Bazley's projection for a perturbed oscillator on the line

(a) A particle on the line has H = −d²/dx² + V with V = V₀ + P, V₀ = x²/4 and P = 2/(x² + 1) (ħ²/2m = 1). E₀ is its lowest energy. Bound E₀ from below using only matrix elements of 1/P.
(b) As in (a), with P = 2/(x² + 4).

Bounds are rounded outwards (lower ones down, upper ones up). Gaps and percentages come from the rounded numbers as printed.

(a) The ground state has no node, so work among even states. By symmetry all formulas are written for x > 0.

With V₀ alone the levels are eₙ = (1/2)(4n + 1), so E₀ ≥ 1/2. As P > 0, Cauchy–Schwarz gives P ≥ Σ|φᵢ⟩(M⁻¹)ᵢⱼ⟨φⱼ| over the first few eigenfunctions, with Mᵢⱼ = (φᵢ, φⱼ/P). This leaves all other levels unmoved. Here 1/P = x²/2 + 1/2. In units of ‖φ₀‖², integrals are averages over e^(−x²/2), with ⟨xⁿ⁺²⟩/⟨xⁿ⟩ = n + 1.

Start with φ₀ = e^(−x²/4):
  M₀₀ = ⟨1/2 + x²/2⟩ = 1/2 + 1/2 = 1
The lowest level moves to 1/2 + 1 = 3/2, which is under e₁ = 5/2 and so bounds E₀.

Add φ₁ = (1 − x²)e^(−x²/4), of energy 5/2 and squared norm 2:
  M₀₁ = ⟨1/2 − x⁴/2⟩ = 1/2 − 3/2 = −1
  M₁₁ = ⟨1/2 − x²/2 − x⁴/2 + x⁶/2⟩ = 1/2 − 1/2 − 3/2 + 15/2 = 6
On this span the operator is diag(e) + M⁻¹diag(‖φ‖²) = [[17/10, 2/5], [1/5, 29/10]]. Its characteristic equation 20E² − 92E + 97 = 0 has no root below 1.636, which is under e₂ = 9/2 and so bounds E₀.

Add φ₂ = (1 − 2x² + x⁴/3)e^(−x²/4), of energy 9/2 and squared norm 8/3:
  M₀₂ = ⟨1/2 − x²/2 − 5x⁴/6 + x⁶/6⟩ = 1/2 − 1/2 − 5/2 + 5/2 = 0
  M₁₂ = ⟨1/2 − x² − x⁴/3 + x⁶ − x⁸/6⟩ = 1/2 − 1 − 1 + 15 − 35/2 = −4
  M₂₂ = ⟨1/2 − 3x²/2 + x⁴/3 + 5x⁶/3 − 11x⁸/18 + x¹⁰/18⟩ = 1/2 − 3/2 + 1 + 25 − 385/6 + 105/2 = 40/3
On this span the operator is diag(e) + M⁻¹diag(‖φ‖²) = [[67/38, 10/19, 4/19], [5/19, 115/38, 4/19], [3/38, 3/19, 181/38]]. Its characteristic equation 152E³ − 1452E² + 4250E − 3749 = 0 has no root below 1.659, which is under e₃ = 13/2 and so bounds E₀.

Upper bound. Take ψ = (1 + x²)φ with φ = e^(−x²/3), where the prefactor cancels the denominator of P. Averaging over the normalized φ², ⟨xⁿ⁺²⟩/⟨xⁿ⟩ = 3(n + 1)/4, so ⟨x²⟩ = 3/4, ⟨x⁴⟩ = 27/16 and ⟨x⁶⟩ = 405/64. Then
  norm = ⟨x⁴ + 2x² + 1⟩ = 27/16 + 3/2 + 1 = 67/16
  kinetic = ⟨4x⁶/9 − 16x⁴/9 + 16x²/9⟩ = 45/16 − 3 + 4/3 = 55/48
  potential = ⟨x⁶/4 + x⁴/2 + 9x²/4 + 2⟩ = 405/256 + 27/32 + 27/16 + 2 = 1565/256
and E₀ ≤ (55/48 + 1565/256)/(67/16) = 5575/3216 < 1.734.

So 1.659 ≤ E₀ ≤ 1.734, a gap of 6.4% of the shift that P causes (1.17). Numerically (uncertified) E₀ ≈ 1.6713. On the same scale the lower bounds 0.500, 1.500, 1.636 and 1.659 miss it by 100%, 15%, 3.0% and 1.1%, and the upper by 5.4%.

(b) With V₀ alone the levels are eₙ = (1/2)(4n + 1), so E₀ ≥ 1/2. Here 1/P = x²/2 + 2.

Start with φ₀ = e^(−x²/4):
  M₀₀ = ⟨2 + x²/2⟩ = 2 + 1/2 = 5/2
The lowest level moves to 1/2 + 2/5 = 9/10, which is under e₁ = 5/2 and so bounds E₀.

Add φ₁ = (1 − x²)e^(−x²/4), of energy 5/2 and squared norm 2:
  M₀₁ = ⟨2 − 3x²/2 − x⁴/2⟩ = 2 − 3/2 − 3/2 = −1
  M₁₁ = ⟨2 − 7x²/2 + x⁴ + x⁶/2⟩ = 2 − 7/2 + 3 + 15/2 = 9
On this span the operator is diag(e) + M⁻¹diag(‖φ‖²) = [[79/86, 4/43], [2/43, 235/86]]. Its characteristic equation 172E² − 628E + 431 = 0 has no root below 0.9162, which is under e₂ = 9/2 and so bounds E₀.

Add φ₂ = (1 − 2x² + x⁴/3)e^(−x²/4), of energy 9/2 and squared norm 8/3:
  M₀₂ = ⟨2 − 7x²/2 − x⁴/3 + x⁶/6⟩ = 2 − 7/2 − 1 + 5/2 = 0
  M₁₂ = ⟨2 − 11x²/2 + 19x⁴/6 + x⁶/2 − x⁸/6⟩ = 2 − 11/2 + 19/2 + 15/2 − 35/2 = −4
  M₂₂ = ⟨2 − 15x²/2 + 22x⁴/3 − x⁶/3 − 4x⁸/9 + x¹⁰/18⟩ = 2 − 15/2 + 22 − 5 − 140/3 + 105/2 = 52/3
On this span the operator is diag(e) + M⁻¹diag(‖φ‖²) = [[919/998, 52/499, 16/499], [26/499, 2755/998, 40/499], [6/499, 30/499, 4663/998]]. Its characteristic equation 3992E³ − 33348E² + 78770E − 47291 = 0 has no root below 0.91781, which is under e₃ = 13/2 and so bounds E₀.

Upper bound. Take ψ = (4 + x²)φ with φ = e^(−3x²/8), where the prefactor cancels the denominator of P. Averaging over the normalized φ², ⟨xⁿ⁺²⟩/⟨xⁿ⟩ = 2(n + 1)/3, so ⟨x²⟩ = 2/3, ⟨x⁴⟩ = 4/3 and ⟨x⁶⟩ = 40/9. Then
  norm = ⟨x⁴ + 8x² + 16⟩ = 4/3 + 16/3 + 16 = 68/3
  kinetic = ⟨9x⁶/16 + 3x⁴/2 + x²⟩ = 5/2 + 2 + 2/3 = 31/6
  potential = ⟨x⁶/4 + 2x⁴ + 6x² + 8⟩ = 10/9 + 8/3 + 4 + 8 = 142/9
and E₀ ≤ (31/6 + 142/9)/(68/3) = 377/408 < 0.92402.

So 0.91781 ≤ E₀ ≤ 0.92402, a gap of 1.5% of the shift that P causes (0.418). Numerically (uncertified) E₀ ≈ 0.918155. On the same scale the lower bounds 0.50000, 0.90000, 0.91620 and 0.91781 miss it by 100%, 4.3%, 0.47% and 0.083%, and the upper by 1.4%.